Bottom of the lowest band, from local energies, in a base-centred monoclinic lattice with space group C2/c

A particle in the infinite continuum has H = −∇² + V, where

V = C₁ − 0.4 C₂
C₁ = cos x cos y
C₂ = sin(x + z) sin y

The coordinates are the phases bᵢ·r of the conventional cell's reciprocal basis, so ∇² = ∂x² + 0.5∂x∂z + 1.25∂y² + 1.5∂z², with energies in units of ħ²b₁²/2m. Reciprocal vectors G = (h, j, l) have integer entries with h + j even, and |G|² = h² + 0.5hl + 1.25j² + 1.5l². Bound the least energy E₀, which is measured from V's mean.

Bounds are rounded outwards (lower ones down, upper ones up). Percentages come from the printed numbers.

Term by term V ≥ −(1×1 + 0.4×1) = −1.4, and subdividing the cell proves V ≥ v = −1.08. To improve on E₀ ≥ −1.08, write H = (∇ + ∇S)†·(∇ + ∇S) + ε, with S real and periodic. Here ε = V + ∇²S − |∇S|² is the local energy of exp(−S). The first term is nonnegative and annihilates exp(−S), so min ε ≤ E₀ ≤ max ε (Barta).

Build S from C₁ and C₂. Each symmetrized wave C below has −∇²C = tC, so its coefficient in ∇Cᵢ·∇Cⱼ is that in CᵢCⱼ times (tᵢ + tⱼ − t)/2.

wave | t | size at most
C₁ | 2.25 | 1
C₂ | 4.25 | 1
C₃ = cos 2x | 4 | 1
C₄ = cos 2y | 5 | 1
C₅ = sin 2y sin z | 6.5 | 1
C₆ = cos 2x cos 2y | 9 | 1
C₇ = sin(2x + z) sin 2y | 11.5 | 1
C₈ = cos(2x + 2z) | 12 | 1
C₉ = cos(2x + 2z) cos 2y | 17 | 1

C₁² = 1/4 + (1/4) C₃ + (1/4) C₄ + (1/4) C₆, so |∇C₁|² = 9/16 + (1/16) C₃ − (1/16) C₄ − (9/16) C₆
C₁C₂ = (1/4) C₅ + (1/4) C₇, so ∇C₁·∇C₂ = −(5/8) C₇
C₂² = 1/4 − (1/4) C₄ − (1/4) C₈ + (1/4) C₉, so |∇C₂|² = 17/16 − (7/16) C₄ + (7/16) C₈ − (17/16) C₉

For S = s₁C₁ + s₂C₂, ε has mean −0.5625 s₁² − 1.0625 s₂², and its terms include C₁ times 1 − 2.25 s₁ and C₂ times −0.4 − 4.25 s₂.

The coefficients 4/9 and −8/85 would make ∇²S cancel V. Tuned for a term-by-term estimate, S = 0.44 C₁ − 0.094 C₂ gives
ε = −0.11828825 + 0.01 C₁ − 0.0005 C₂ − 0.0121 C₃ + 0.01596575 C₄ + 0.1089 C₆ − 0.0517 C₇ − 0.00386575 C₈ + 0.00938825 C₉.
The waves add up to at most 0.2125 in size, so E₀ ≥ −0.331.

Tuned for the true minimum, S = 0.38 C₁ − 0.086 C₂ gives
ε = −0.08908325 + 0.145 C₁ − 0.0345 C₂ − 0.009025 C₃ + 0.01226075 C₄ + 0.081225 C₆ − 0.04085 C₇ − 0.00323575 C₈ + 0.00785825 C₉.
At (0, π/2, π/2), ε ≈ −0.215, and subdivision proves −0.231 ≤ ε ≤ 0.15 everywhere.

Since min ε is concave in S, it can be maximized numerically, and then proved by subdivision. The listed waves join S in order of their terms' sizes in the last ε above. The shortfall is measured from the upper end of −0.117664 ≤ E₀ ≤ −0.117663, which Ritz's method and a Schur complement give in 545 fully symmetric functions (the ground state is positive, so it has that symmetry).

waves in S | rounded coefficients of C₁, C₂ | E₀ ≥ | relative shortfall | time
C₁ and C₂ | 0.38, −0.086 | −0.231 | 96% | 63 ms
+ C₆, C₇ | 0.43, −0.091 | −0.155 | 32% | 0.1 s
+ C₃, C₄, C₉ | 0.43, −0.092 | −0.135 | 15% | 0.4 s
+ C₅, C₈ | 0.43, −0.092 | −0.132 | 12% | 0.6 s
+ 9 more from the previous row's ε | 0.44, −0.093 | −0.1196 | 1.6% | 2.5 s
+ 18 more from the previous row's ε | 0.44, −0.093 | −0.11788 | 0.18% | 1.1 s

Add one wave to C₁ and C₂ and optimize again, for six of the seven others. C₃ with a rounded coefficient of −0.0052 gives E₀ ≥ −0.211 (removing 18% of the shortfall), C₄ with 0.0045 gives −0.209 (19%), C₆ with 0.010 gives −0.176 (49%), C₈ with −0.00048 gives −0.225 (5.3%) and C₉ with 0.00040 gives −0.226 (4.4%). C₇ removes little or nothing.

Second-order perturbation theory gives −1²×(1/4)/2.25 − 0.4²×(1/4)/4.25 ≈ −0.1205, which is provably too low, by about 2.4% of |E₀|.